Relaxation rate of a kinetically constrained spin chain

In equilibrium the sites of an infinite chain independently hold 0 or 1, with probabilities 2/5 and 3/5. Site i is redrawn at rate 1 in the surroundings 0·1, 1·1 and at rate 3 in the surroundings 1·0 (the dot is site i), and is frozen otherwise. Bound the generator's gap Δ.

All bounds are rounded outwards (lower ones down, upper ones up). The percentage width comes from the printed bounds.

Minus the generator is H = Σhᵢ, where hᵢ = g(1 − average over site i), and the rate g depends on the context, which is written with a dot for that site. A site with 1 on its right is always mobile, so that string can spread to free any site, and only constants are invariant.

On 2 free sites (in parentheses) between fixed ones, the nonzero blocks of H are
0(00,01,10,11)1: [[3,−3,0,0], [−2,5,0,−3], [0,0,3,−3], [0,−2,−2,4]]/5, characteristic polynomial x(x − 1)(5x² − 10x + 3), eigenvalues 0, (5 − √10)/5, 1, (5 + √10)/5
0(01,10,11)0: [[3,0,−3], [0,9,−9], [−2,−6,8]]/5, characteristic polynomial x(25x² − 100x + 63), eigenvalues 0, (10 − √37)/5, (10 + √37)/5
1(00,01,10,11)0: [[9,0,−9,0], [0,3,0,−3], [−6,0,15,−9], [0,−2,−6,8]]/5, characteristic polynomial x(5x − 9)(5x² − 26x + 15), eigenvalues 0, (13 − √94)/5, 9/5, (13 + √94)/5
1(00,01,10,11)1: [[12,−3,−9,0], [−2,5,0,−3], [−6,0,9,−3], [0,−2,−2,4]]/5, characteristic polynomial x(x − 1)(5x² − 25x + 24), eigenvalues 0, 1, (25 − √145)/10, (25 + √145)/10

On 3 free sites, the slowest blocks of H are
0(000,001,010,011,100,101,110,111)1: [[3,−3,0,0,0,0,0,0], [−2,5,0,−3,0,0,0,0], [0,0,6,−3,0,0,−3,0], [0,−2,−2,7,0,0,0,−3], [0,0,0,0,12,−3,−9,0], [0,0,0,0,−2,5,0,−3], [0,0,−2,0,−6,0,11,−3], [0,0,0,−2,0,−2,−2,6]]/5, characteristic polynomial x(x − 1)(625x⁶ − 6250x⁵ + 23450x⁴ − 42260x³ + 38025x² − 15570x + 2052), eigenvalues 0, 0.238, 0.775, 1, 1.39, …
0(001,010,011,100,101,110,111)0: [[3,0,−3,0,0,0,0], [0,12,−9,0,0,−3,0], [−2,−6,11,0,0,0,−3], [0,0,0,9,0,−9,0], [0,0,0,0,3,0,−3], [0,−2,0,−6,0,17,−9], [0,0,−2,0,−2,−6,10]]/5, eigenvalues 0, 0.406, 0.685, 1.15, 2.04, …
1(000,001,010,011,100,101,110,111)0: [[9,0,0,0,−9,0,0,0], [0,12,0,−3,0,−9,0,0], [0,0,12,−9,0,0,−3,0], [0,−2,−6,11,0,0,0,−3], [−6,0,0,0,15,0,−9,0], [0,−6,0,0,0,9,0,−3], [0,0,−2,0,−6,0,17,−9], [0,0,0,−2,0,−2,−6,10]]/5, eigenvalues 0, 0.532, 0.924, 1.47, 3.14, …

A short certificate, checked exactly, is M = 0.28{h₁,h₂} + 0.58{h₂,h₃} + 0.14{h₃,h₄} + 0.6{h₁,h₃} + 0.4{h₂,h₄} + {h₁,h₄} + ΣᵢΣ_P aᵢ(P) g(P) Pᵢ ≥ 0, where h = Σg(P) P, with one projector P for each context:
context | g | a₁, a₂, a₃, a₄ | g − Σa
0·1 | 1 | 0.14, 0.43, 0.33, 0.07 | 0.03
1·0 | 3 | 0.4, 1.3, 1.1, 0.17 | 0.03
1·1 | 1 | 0.08, 0.38, 0.4, 0.11 | 0.03
The anticommutators have total weight 1 at each distance up to 3, as in H², and farther terms commute and have products ≥ 0. So the translates of M add up to at most H² − 0.03H, and Δ ≥ 0.03.

Upper bounds. A test function Σₓe^(ikx)uₓ gives Δ ≤ f/S, its Dirichlet form over its variance, per site. Below, [w] is 1 where the string w occurs and 0 elsewhere. For u = [000000] at k = 0, f sums probability × rate × |change|² over one direction of each move that contributes: 00000(1→0)1 288/78125 × 2/5 × 1; 1(1→0)00000 288/78125 × 6/5 × 1. S is the Fourier sum of the covariances at all distances, and both come from unrounded values. The best few distinct bounds from each length of string, with k the best multiple of π/2 or π/3 for each u:
u | mean | covariance at distance 0, 1, … | k | S | f | Δ ≤
[0] | 2/5 | 6/25 | 0 | 6/25 | 198/625 | 33/25
[00] | 4/25 | 84/625, 24/625 | 0 | 132/625 | 144/625 | 12/11
[01] | 6/25 | 114/625, −36/625 | π | 186/625 | 198/625 | 33/31
[000] | 8/125 | 936/15625, 336/15625, 96/15625 | 0 | 72/625 | 288/3125 | 4/5
[101] | 18/125 | 0.123, −324/15625, 216/15625 | π | 3006/15625 | 702/3125 | 195/167
[0000] | 16/625 | 0.0249, 0.00958, 0.00344, 0.000983 | 0 | 20688/390625 | 576/15625 | 300/431
[00000] | 32/3125 | 0.0101, 0.00399, 0.00153, 0.000551, … | 0 | 0.02260 | 0.01475 | 0.653
[000000] | 64/15625 | 0.00408, 0.00162, 0.000639, 0.000245, … | 0 | 0.00932 | 0.00590 | 0.634
Optimizing u on 2, 3, 7, 9 sites (2, 4, 64, 256 parameters, 0.4 s) gives Δ ≤ 1.01, 0.634, 0.388, 0.351 at k = 0.

Lower bounds. Let εₘ be the least nonzero level of m consecutive terms with the worst fixed boundary. Terms more than 1 apart commute, so their products are ≥ 0, and ‖h‖ ≤ 3. Squaring the block and adding its translates, as Knabe did, then gives Δ ≥ (mεₘ − 3)/(m − 1), which no length below makes positive. More flexibly, a semidefinite program makes Σᵢⱼhᵢhⱼ/(m − |i − j|) − γΣhᵢ/m + Y⊗1 − 1⊗Y ≥ 0 on the block, where Y acts on the excited states of m − 1 terms, within each class of strings that they connect. Over all translates Y cancels and only distant products are missing, so H² ≥ γH and Δ ≥ γ.
m | largest matrix | εₘ ≥ | that boundary | unknowns in Y | γ | seconds
2 | 4 | 0.3675 | 0…1 | 3 | fails (≈ −0.41) | 0.01
3 | 8 | 0.2383 | 0…1 | 21 | 0.0312 | 0.02
4 | 16 | 0.1795 | 0…1 | 105 | 0.0736 | 0.03
5 | 32 | 0.1482 | 0…1 | 465 | 0.0744 | 0.1
6 | 64 | 0.1295 | 0…1 | 1953 | 0.0745 | 2
7 | 128 | 0.1173 | 0…1 | 8001 | 0.0745 | 60
8 | 256 | 0.1088 | 0…1 | – | not run | 0.1

What mattered at m = 6. Each version of that inequality is limited by a worst block state (uncertified), whose products at distance 0, 1, … add up to about the best γ, in units of its energy. With Y = 0 it has 8, 20, 26, 25, 16, 5% of its energy on successive terms, whereas Y forces equal shares.
version | % of its energy in the leading contexts | products by distance | γ
Y = 0 | 1·0: 88, 1·1: 10, 0·1: 2 | 2.763, −3.047, 0.172, 0.023, 0.002, 0.0001 | none
no products beyond distance 1 | 1·0: 77, 1·1: 17, 0·1: 6 | 2.540, −2.623 | none
full | 0·1: 93, 1·1: 5, 1·0: 2 | 1.0354, −1.0082, 0.0429, 0.0040, 0.0004, ≈0 | 0.0745

So 0.0745 ≤ Δ ≤ 0.351, a width of 79% of the upper bound.